Exactly solvable pieces for the spin-2 Heisenberg model on the breathing kagome lattice, J = (1, 1/2)

Spins 2 sit on the infinite breathing kagome lattice. Its 2D cell has three sites (A1 to A3), and A2(1,−1) is A2 shifted by (1,−1) cells. Each cell's six bonds form two symmetry classes:
class 1, J₁ = 1: A1–A2, A1–A3, A2–A3 (making triangles)
class 2, J₂ = 1/2: A1–A2(1,−1), A1–A3(0,−1), A2–A3(−1,0) (making triangles)
H = Σ J Sᵢ·Sⱼ counts each bond once, with ħ = 1. Bound the ground-state energy per site, e.

Let cₖ be the mean of ⟨S·S⟩ over class k. The classes have 1 and 1 bonds per site, so e = c₁ + (1/2)c₂. An operator inequality on a small piece, averaged over its symmetry copies, constrains c₁ and c₂ in any state. Minimizing e under such constraints gives a lower bound. A piece's sites are numbered as listed, and a sum of spins shares its letter with its quantum number.

Single bonds allow −6 ≤ c₁, c₂ ≤ 4, so e ≥ −9, with the optimum c = (−6, −6).

Stars.
(a) On the three-arm star {A1, A2, A3, A3(0,−1)}, K = S₂+S₃+S₄ and T = S₁+K give S₁·K = (1/2)T(T+1) − (1/2)K(K+1) − 3, with minimum −14 at (K, T) = (6, 4) (next −12 at (5, 3), then −10 at (4, 2)). Its bonds 1–2, 1–3 (class 1) and 1–4 (class 2) give 2c₁ + c₂ ≥ −14, which the last optimum's −18 violates.
By (a), e = (1/2)(2c₁ + c₂) ≥ −7, now at c = (−5, −4).

Simplices.
(b) On the triangle {A1, A3(0,−1), A2(1,−1)}, T = S₁+S₂+S₃ gives S₁·S₂ + S₁·S₃ + S₂·S₃ = (1/2)T(T+1) − 9, with minimum −9 at T = 0 (next −8 at 1, then −6 at 2). Its three bonds of class 2 give 3c₂ ≥ −9, which the last optimum's −12 violates.
(c) The triangle {A1, A2, A3} has the levels of (b). Its three bonds of class 1 give 3c₁ ≥ −9, which the last optimum's −15 violates.
By (b) and (c), e = (1/6)(3c₂) + (1/3)(3c₁) ≥ −3/2 − 3 = −9/2, now at c = (−3, −3).

Pieces with weighted inner bonds.
(d) On the bow tie {A1, A2, A3, A3(0,−1), A2(1,−1)}, K = S₂+S₃, L = S₄+S₅, M = K+L and T = S₁+M give 3S₁·M + 2S₄·S₅ + 2S₂·S₃ = (3/2)T(T+1) − (3/2)M(M+1) + L(L+1) + K(K+1) − 33, with minimum −42 at (K, L, M, T) = (2, 2, 4, 2), (2, 3, 5, 3) and (3, 3, 6, 4) (next −40), up to swapping like groups of sites. Its bonds 1–2, 1–3, 2–3 (class 1) and 1–4, 1–5, 4–5 (class 2), counted with their weights, give 8c₁ + 8c₂ ≥ −42, which the last optimum's −48 violates.
By (c) and (d), e = (1/6)(3c₁) + (1/16)(8c₁ + 8c₂) ≥ −3/2 − 21/8 = −33/8, now at c = (−3, −9/4).

Trial states give upper bounds.
Point the spins in a plane, with A1 at 0°, A2 at 120°, A3 at 240° in every cell. Then c₁ = 4cos 120° and c₂ = 4cos 120°, so e ≤ −3.
Or isolate the triangle {A1, A2, A3}, repeated in every cell. Rotation-averaged ground states make all other bonds vanish. On {A1, A2, A3}, the levels are those of (b). So e ≤ (−9)/3 = −3.

Each row keeps the pieces above it, except in the last column. Gaps run from the exact fractions above to the −3 of the coplanar state, relative to its magnitude.
pieces added | inequalities kept for these pieces (the strongest for each left side) | e ≥ | gap | e ≥ from these and single bonds
single bonds | 4 | −9.0000 | 200% | −9.0000
stars | 5 | −7.0000 | 133% | −7.0000
simplices | 2 | −4.5000 | 50% | −4.5000
pieces with weighted inner bonds | 40 | −4.1250 | 38% | −4.1250
The last column also rests on:
  7c₁ ≥ −21, from weights 3 (2–3) and 2 (1–2, 1–3) on the triangle {A1, A2, A3}
  for pieces with weighted inner bonds, e = (1/14)(7c₁) + (1/16)(8c₁ + 8c₂) ≥ −3/2 − 21/8 = −33/8
Of the inequalities kept in all rows together, 42 aren't printed above, as no bound in the table needs them.

So −4.1250 ≤ e ≤ −3.0000. The coplanar state, with c = (−2, −2), leaves slack 3 in (c) and 10 in (d). Multiplied by 1/6 and 1/16, that is 44% and 56% of the gap of 9/8. With e ≤ −3, single bonds and the lettered inequalities force −3.000 ≤ c₁ ≤ −1.500; −3.000 ≤ c₂ ≤ 0.000.

Varying J₂ alone needs no new inequality. The bound is then a broken line:
J₂ | optimal c | e ≥
0 to 1 | (−3, −9/4) | −3 − (9/4)J₂
1 to 2 | (−9/4, −3) | −9/4 − 3J₂